Effective mass along ∇x from the ground state's density, in a hexagonal lattice with space group P31m

In the infinite continuum, H = −∇² + (∇²√ρ)/√ρ has ground state √ρ, where

ρ = 1 + 0.2 C₁ − 0.2 C₂
C₁ = [cos x + cos y + cos(x − y)] cos z
C₂ = sin(2x − y + z) − sin(x − 2y − z) − sin(x + y − z)

The coordinates are the phases of the reciprocal basis vectors, in which ∇² = ∂x² + ∂x∂y + ∂y² + 0.5∂z². For small k along ∇x the lowest band is φ|k|². Bound φ = m/m*, which is also a mean-field condensate's superfluid fraction at this density.

Bounds and percentage ranges are rounded outwards (lower limits down, upper ones up). Percentages come from the printed numbers.

For periodic u, the state √ρ exp(iκ(x + u)) has energy κ²J, where J = ⟨ρ|∇(x + u)|²⟩ is a mean over the cell. The best u is exact to order κ², so φ = min J. Subdividing the cell proves 0.15 ≤ ρ ≤ 1.85, so φ ≥ 0.15. By Cauchy–Schwarz, any conserved current also gives a lower bound. A uniform one gives φ ≥ 1/⟨1/ρ⟩ ≥ 0.89. At fixed x, ρ averages to 1, so no u(x) improves on φ ≤ 1.

Any u has a residual r = ∇·ρ∇(x + u), and correcting it would lower J by exactly ⟨r (−∇·ρ∇)⁻¹ r⟩. Replacing ρ there by its extremes puts the minimum between J − R/0.15 and J − R/1.85, where R = ⟨r (−∇²)⁻¹ r⟩. These 34 waves are needed, with −∇²f = tf:

wave | t | mean square
f₁ = sin x cos z | 1.5 | 1/4
f₂ = sin(y − z) + sin(x − y + z) | 1.5 | 1
f₃ = sin(y + z) + sin(x − y − z) | 1.5 | 1
f₄ = cos(2x − y + z) − cos(x + y − z) | 3.5 | 1
f₅ = sin x | 1 | 1/2
f₆ = cos y − cos(x − y) | 1 | 1
f₇ = sin y + sin(x − y) | 1 | 1
f₈ = sin(2x − y) + sin(x + y) | 3 | 1
f₉ = sin x sin 2z | 3 | 1/4
f₁₀ = sin x cos 2z | 3 | 1/4
f₁₁ = cos(y − 2z) − cos(x − y + 2z) | 3 | 1
f₁₂ = sin(y − 2z) + sin(x − y + 2z) | 3 | 1
f₁₃ = cos(y + 2z) − cos(x − y − 2z) | 3 | 1
f₁₄ = sin(y + 2z) + sin(x − y − 2z) | 3 | 1
f₁₅ = sin 2x | 4 | 1/2
f₁₆ = cos 2y − cos(2x − 2y) | 4 | 1
f₁₇ = sin 2y + sin(2x − 2y) | 4 | 1
f₁₈ = sin(2x − y + 2z) + sin(x + y − 2z) | 5 | 1
f₁₉ = sin(2x − y − 2z) + sin(x + y + 2z) | 5 | 1
f₂₀ = sin 2x sin 2z | 6 | 1/4
f₂₁ = sin 2x cos 2z | 6 | 1/4
f₂₂ = cos(2y − 2z) − cos(2x − 2y + 2z) | 6 | 1
f₂₃ = sin(2y − 2z) + sin(2x − 2y + 2z) | 6 | 1
f₂₄ = cos(2y + 2z) − cos(2x − 2y − 2z) | 6 | 1
f₂₅ = sin(2y + 2z) + sin(2x − 2y − 2z) | 6 | 1
f₂₆ = cos(3x − y) − cos(2x + y) | 7 | 1
f₂₇ = cos(3x − 2y) − cos(x + 2y) | 7 | 1
f₂₈ = cos(2x − 3y) − cos(x − 3y) | 7 | 1
f₂₉ = sin 3x | 9 | 1/2
f₃₀ = cos(3x − y + 2z) − cos(2x + y − 2z) | 9 | 1
f₃₁ = cos(3x − 2y + 2z) − cos(x + 2y − 2z) | 9 | 1
f₃₂ = sin 3y + sin(3x − 3y) | 9 | 1
f₃₃ = cos(2x − 3y − 2z) − cos(x − 3y − 2z) | 9 | 1
f₃₄ = sin(4x − 2y + 2z) + sin(2x + 2y − 2z) | 14 | 1

∇x·∇C₁ = −f₁ − 0.25 f₂ − 0.25 f₃ and ∇x·∇C₂ = 1.5 f₄. So u = 0 has r = −0.2 f₁ − 0.05 f₂ − 0.05 f₃ − 0.3 f₄ and R = 0.2²×(1/4)/1.5 + 0.05²×1/1.5 + 0.05²×1/1.5 + 0.3²×1/3.5 ≈ 0.03571, giving 0.761 ≤ φ ≤ 0.981, which gains nothing from below. Next vary u in f₁, f₂, f₃ and f₄.

−∇·(C₁∇f₁) = (1/8) f₇ + (3/8) f₈ + (3/16) f₁₂ + (3/16) f₁₄ + (1/2) f₁₅ + (5/16) f₁₈ + (5/16) f₁₉ + (3/4) f₂₁
−∇·(C₂∇f₁) = (1/8) f₆ − (1/8) f₁₁ − (1/4) f₁₆ − (1/2) f₂₄ − (5/8) f₂₆ − (7/8) f₃₀
−∇·(C₁∇f₂) = (1/4) f₅ − (1/8) f₇ + (3/8) f₈ + (3/4) f₁₀ − (3/8) f₁₂ + (1/2) f₁₇ + (5/8) f₁₈ + (3/4) f₂₃
−∇·(C₂∇f₂) = −(1/4) f₁₃ − f₂₂ + (5/4) f₂₈ − (7/4) f₃₁
−∇·(C₁∇f₃) = (1/4) f₅ − (1/8) f₇ + (3/8) f₈ + (3/4) f₁₀ − (3/8) f₁₄ + (1/2) f₁₇ + (5/8) f₁₉ + (3/4) f₂₅
−∇·(C₂∇f₃) = (1/4) f₆ − (1/2) f₉ − (1/2) f₁₆ + 2 f₂₀ − (5/4) f₂₇ + (7/4) f₃₃
−∇·(C₁∇f₄) = −(3/8) f₆ − (5/4) f₉ − (5/8) f₁₁ − (3/4) f₁₆ − 2 f₂₀ − f₂₂ + (9/8) f₂₆ + (9/8) f₂₇ + (11/8) f₃₀ + (11/8) f₃₁
−∇·(C₂∇f₄) = (5/4) f₁₉ − (9/2) f₂₉ − (9/4) f₃₂ + (7/2) f₃₄

With coefficients c₁, c₂, c₃ and c₄, J = 1 + 0.1 c₁ + 0.1 c₂ + 0.1 c₃ + 0.6 c₄ + 0.375 c₁² + 1.5 c₂² + 1.5 c₃² + 3.5 c₄². Near its minimum, u = −0.13 f₁ − 0.03 f₂ − 0.03 f₃ − 0.09 f₄ has J ≈ 0.9644 and
r = −0.005 f₁ − 0.005 f₂ − 0.005 f₃ + 0.015 f₄ + 0.003 f₅ − 0.0115 f₆ + 0.00175 f₇ + 0.01425 f₈ − 0.0195 f₉ + 0.009 f₁₀ − 0.008 f₁₁ + 0.002625 f₁₂ + 0.0015 f₁₃ + 0.002625 f₁₄ + 0.013 f₁₅ − 0.004 f₁₆ + 0.006 f₁₇ + 0.011875 f₁₈ − 0.010625 f₁₉ − 0.048 f₂₀ + 0.0195 f₂₁ − 0.012 f₂₂ + 0.0045 f₂₃ + 0.013 f₂₄ + 0.0045 f₂₅ + 0.0365 f₂₆ + 0.02775 f₂₇ − 0.0075 f₂₈ + 0.081 f₂₉ + 0.0475 f₃₀ + 0.03525 f₃₁ + 0.0405 f₃₂ − 0.0105 f₃₃ − 0.063 f₃₄.
Then R ≈ 0.00217 (its largest parts being 17% from f₂₉, 13% from f₃₄ and 12% from f₃₀), so 0.949 ≤ φ ≤ 0.964. The best u has the symmetry of ∇x·∇ρ, and all such waves up to a cutoff give:

symmetrized waves in u | J ≤ | φ ≥ | φ ≤ | width/(1 − φ) | time
21 with t ≤ 3.5 | 0.965 | 0.952 | 0.964 | 32% | 1 ms
52 with t ≤ 7 | 0.9635 | 0.9551 | 0.9628 | 20% | 1 ms
123 with t ≤ 11.5 | 0.9625 | 0.9597 | 0.9622 | 6.6% | 3 ms
276 with t ≤ 19.5 | 0.96202 | 0.96162 | 0.96199 | 0.97% | 6 ms

So 1.03951 ≤ m*/m ≤ 1.03992. The table's percentages take 1 − φ as 0.03801. Second order in ρ − 1 gives 1 − 0.03571, which is provably too high, by 6.0% to 7.0% of 1 − φ. Along ∇z, φ lies in [0.9803, 0.9804], so that direction is lighter.

Changing the modulation gives:

ρ | second order | certified φ
1 + 0.1 C₁ − 0.1 C₂ | 0.9911 | [0.9909, 0.9910]
1 − 0.2 C₂ | 0.9743 | [0.9733, 0.9734]
1 + 0.2 C₁ | 0.9900 | [0.9897, 0.9898]